Handy–Bessis bounds for the potential −5/r + 2r² − r³ + 0.25r⁶ (two dimensions, ℓ = 0)

A particle in two dimensions has H = ½p² + V(r), with V = −5/r + 2r² − r³ + 0.25r⁶ and ħ = m = 1. Its angular momentum is ℓ = 0. Bound the lowest level of this sector, E₀.

Bounds, including derived ones, are rounded outwards (lower ones down, upper ones up). Widths and widening factors come from the printed numbers.

The reduced radial function u obeys −0.5u″ + Uu = Eu, with U = −0.125r⁻² − 5r⁻¹ + 2r² − r³ + 0.25r⁶, and vanishes at the origin like √r. The lowest state has no node, so μₜ = ∫rᵗ Gu dr, with G = √r, are the moments of a positive measure. For a test function Gh, (H − E)Gh = GR with
  R = −0.5h″ − 0.5r⁻¹h′ + (0.25r⁶ − r³ + 2r² − 5r⁻¹ − E)h.
At E = E₀, ∫GRu dr = 0. Taking h = rᵗ gives
  0.25μₜ₊₆ − μₜ₊₃ + 2μₜ₊₂ − Eμₜ − 5μₜ₋₁ − 0.5t²μₜ₋₂ = 0
With μ₀ = 1, in terms of E, μ₁, μ₋₁, μ₂, μ₃, μ₄ and μ₅,
  μ₆ = 4E + 20μ₋₁ − 8μ₂ + 4μ₃
  μ₇ = 20 + 4Eμ₁ + 2μ₋₁ − 8μ₃ + 4μ₄
  μ₈ = 8 + 20μ₁ + 4Eμ₂ − 8μ₄ + 4μ₅
  μ₉ = 16E + 18μ₁ + 80μ₋₁ − 12μ₂ + 16μ₃ + 4Eμ₃ − 8μ₅

Their Hankel matrix must be positive, also when weighted by r⁻¹. For instance,
  μ₄μ₆ − μ₅² = 4Eμ₄ − 8μ₂μ₄ + 4μ₃μ₄ + 20μ₄μ₋₁ − μ₅² ≥ 0
  μ₅μ₇ − μ₆² = −16E² + 64Eμ₂ − 32Eμ₃ + 20μ₅ − 160Eμ₋₁ + 4Eμ₁μ₅ − 64μ₂² + 64μ₂μ₃ + 320μ₂μ₋₁ − 16μ₃² − 8μ₃μ₅ − 160μ₃μ₋₁ + 4μ₄μ₅ + 2μ₅μ₋₁ − 400μ₋₁² ≥ 0
Where that fails, some h has R > 0, which the integral above forbids at E₀. At E = −54,
  h = r⁶ − 3r⁵ + 3.6r⁴ − 2.23r³ + 0.8r² − 0.1653r + 0.0165
  h′ = 6r⁵ − 15r⁴ + 14.4r³ − 6.69r² + 1.6r − 0.1653
  h″ = 30r⁴ − 60r³ + 43.2r² − 13.38r + 1.6
  R = 0.25r¹² − 0.75r¹¹ + 0.9r¹⁰ − 1.5575r⁹ + 5.2r⁸ − 9.641325r⁷ + 63.434125r⁶ − 172.26r⁵ + 193.1653r⁴ − 101.2671r³ + 25.583r² − 2.8912r + 0.1175 + 0.00015r⁻¹
R is positive for r > 0, with minimum 0.0011 at r ≈ 0.116. As h > 0 too, the local energy E + R/h exceeds E, and E₀ > −54 (Barta).
At E = −42,
  h = r⁶ + 30r⁵ − 70r⁴ + 66r³ − 31.5r² + 8.1r − 0.89
  h′ = 6r⁵ + 150r⁴ − 280r³ + 198r² − 63r + 8.1
  h″ = 30r⁴ + 600r³ − 840r² + 396r − 63
  R = 0.25r¹² + 7.5r¹¹ − 17.5r¹⁰ + 15.5r⁹ − 35.875r⁸ + 132.025r⁷ − 164.2225r⁶ + 1418.5r⁵ − 3179.1r⁴ + 2764.09r³ − 1094.78r² + 200.7r − 14.88 + 0.4r⁻¹
R is positive for r > 0, with minimum 0.35 at r ≈ 0.316. Here h changes sign at r ≈ 0.309. Kept only where h < 0, so that hR < 0, the test function is a trial state of energy below E, so E₀ < −42.
The table has the best bounds found as more moments are used, each with an exactly checked h. Diagonalization guides the search for E. The interval's width is relative to the first excitation energy in this sector, E₁ − E₀ ≈ 45.1.

moments up to | matrix size | E₀ | width | seconds
r⁶ | 4 | none | — | 0.01
r⁸ | 5 | ≥ −151 | — | 0.03
r¹⁰ | 6 | [−66, −25] | 0.91 | 0.04
r¹² | 7 | [−52.7, −44] | 0.19 | 0.04
r¹⁴ | 8 | [−50.39, −49.0] | 0.031 | 0.06
r¹⁶ | 9 | [−50.04, −49.83] | 0.0047 | 0.1
r²⁰ | 11 | [−49.9739, −49.9705] | 7.5×10⁻⁵ | 0.1
r²⁴ | 13 | [−49.973017, −49.972978] | 8.6×10⁻⁷ | 0.2
r²⁸ | 15 | [−49.9730071, −49.9730067] | 8.9×10⁻⁹ | 0.3

With moments up to r¹⁴: leaving out the matrix weighted by r⁻¹ widens the interval to [−50.39, −4], by a factor of 33. Any positive factor may multiply both the measure and the test function, which changes the recursion. With moments up to r¹⁴, and factors scaled to the diagonalized state's size:

factor | E₀ | width
exp(−4r) | [−49.9745, −49.966] | 1.9×10⁻⁴
exp(−10r) | [−49.9730071, −49.9730069] | 4.4×10⁻⁹
exp(−30r) | [−286, −49.49] | 5.2
exp(−14r²) | ≤ −48.3 | —
exp(−30r²) | ≤ −49.56 | —
exp(−100r²) | ≤ −45.6 | —

With the factor exp(−10r),
  R = −0.5h″ + (10 − 0.5r⁻¹)h′ + (0.25r⁶ − r³ + 2r² − 50 − E)h
  0.25μₜ₊₆ − μₜ₊₃ + 2μₜ₊₂ − [50 + E]μₜ + 10tμₜ₋₁ − 0.5t²μₜ₋₂ = 0
At E = −50,
  h = r² − 10r + 7000
  h′ = 2r − 10
  h″ = 2
  R = 0.25r⁸ − 2.5r⁷ + 1750r⁶ − r⁵ + 12r⁴ − 7020r³ + 14000r² + 20r − 102 + 5r⁻¹
R is positive for r > 0, with minimum 31 at r ≈ 0.0569. Also h > 0, so E₀ > −50.
At E = −49.8,
  h = r² − 0.1r − 5.6
  h′ = 2r − 0.1
  h″ = 2
  R = 0.25r⁸ − 0.025r⁷ − 1.4r⁶ − r⁵ + 2.1r⁴ + 5.4r³ − 11.4r² + 20.02r − 1.88 + 0.05r⁻¹
R is positive for r > 0, with minimum 0.092 at r ≈ 0.0514. Here h changes sign at r ≈ 2.42, so E₀ < −49.8.

moments up to | E₀ with this factor | width | seconds
r⁶ | none | — | 0.2
r⁸ | [−49.996, −49.83] | 0.0037 | 0.05
r¹⁰ | [−49.973013, −49.9724] | 1.4×10⁻⁵ | 0.07
r¹² | [−49.9730105, −49.9730046] | 1.3×10⁻⁷ | 0.06

Together, these bounds put E₀ in [−49.9730071, −49.9730069].

Perturbation theory about the Coulomb potential −5/r, whose lowest state is √r exp(−10r), multiplies that state by 1 + h₁ + h₂ + …, with
  h₁ = (−1815723r² − 8069880r³ + 3337950r⁴ − 70560r⁵ − 196000r⁶ − 480000r⁷)/134400000
At orders 4, 5 and 6 the energy term is below 10⁻⁸ in size, and is left out. Its partial sums, of the terms as rounded, compare with the best bounds on E₀ as follows.

order | energy term | sum | (sum − nearer bound)/(E₁ − E₀)
0 and 1 | ≈ −49.97298031 | −49.97298031 | 5.9×10⁻⁷
2 | ≈ −0.00002676 | −49.97300707 | inside the bounds
3 | ≈ 0.00000010 | −49.97300697 | inside the bounds

Let E* be the lowest level for ℓ = 1. With test functions r^(3/2) exp(−10r) h,
  R = −0.5h″ + (10 − 1.5r⁻¹)h′ + (0.25r⁶ − r³ + 2r² − 50 + 10r⁻¹ − E)h
  0.25μₜ₊₆ − μₜ₊₃ + 2μₜ₊₂ − [50 + E]μₜ + 10(t + 1)μₜ₋₁ − 0.5t(t + 2)μₜ₋₂ = 0
  μ₆ = 200 + 4E − 40μ₋₁ − 8μ₂ + 4μ₃
  μ₇ = −80 + 200μ₁ + 4Eμ₁ + 6μ₋₁ − 8μ₃ + 4μ₄
  μ₈ = 16 − 120μ₁ + 200μ₂ + 4Eμ₂ − 8μ₄ + 4μ₅
At E = −8,
  h = r⁶ − 2r⁵ + 1.8r⁴ − 0.7r³ + 0.17r² − 0.01r + 0.002
  h′ = 6r⁵ − 10r⁴ + 7.2r³ − 2.1r² + 0.34r − 0.01
  h″ = 30r⁴ − 40r³ + 21.6r² − 4.2r + 0.34
  R = 0.25r¹² − 0.5r¹¹ + 0.45r¹⁰ − 1.175r⁹ + 4.0425r⁸ − 5.8025r⁷ − 37.6995r⁶ + 152.43r⁵ − 219.25r⁴ + 154.378r³ − 56.736r² + 10.77r − 0.964 + 0.035r⁻¹
R is positive for r > 0, with minimum 0.011 at r ≈ 0.319. Also h > 0, so E* > −8.
At E = −4,
  h = r⁶ − 3r⁵ + 2r⁴ − r³ + 0.13r² − 0.038r − 0.0012
  h′ = 6r⁵ − 15r⁴ + 8r³ − 3r² + 0.26r − 0.038
  h″ = 30r⁴ − 60r³ + 24r² − 6r + 0.26
  R = 0.25r¹² − 0.75r¹¹ + 0.5r¹⁰ − 1.25r⁹ + 5.0325r⁸ − 8.0095r⁷ − 41.0003r⁶ + 205.87r⁵ − 295.702r⁴ + 198.4252r³ − 69.9824r² + 13.148r − 1.2248 + 0.045r⁻¹
R is positive for r > 0, with minimum 0.0024 at r ≈ 0.297. Here h changes sign at r ≈ 2.31, so E* < −4.
Moments up to r¹² put E* in [−6.8, −4.2], and E* − E₀ in [43.17, 45.78].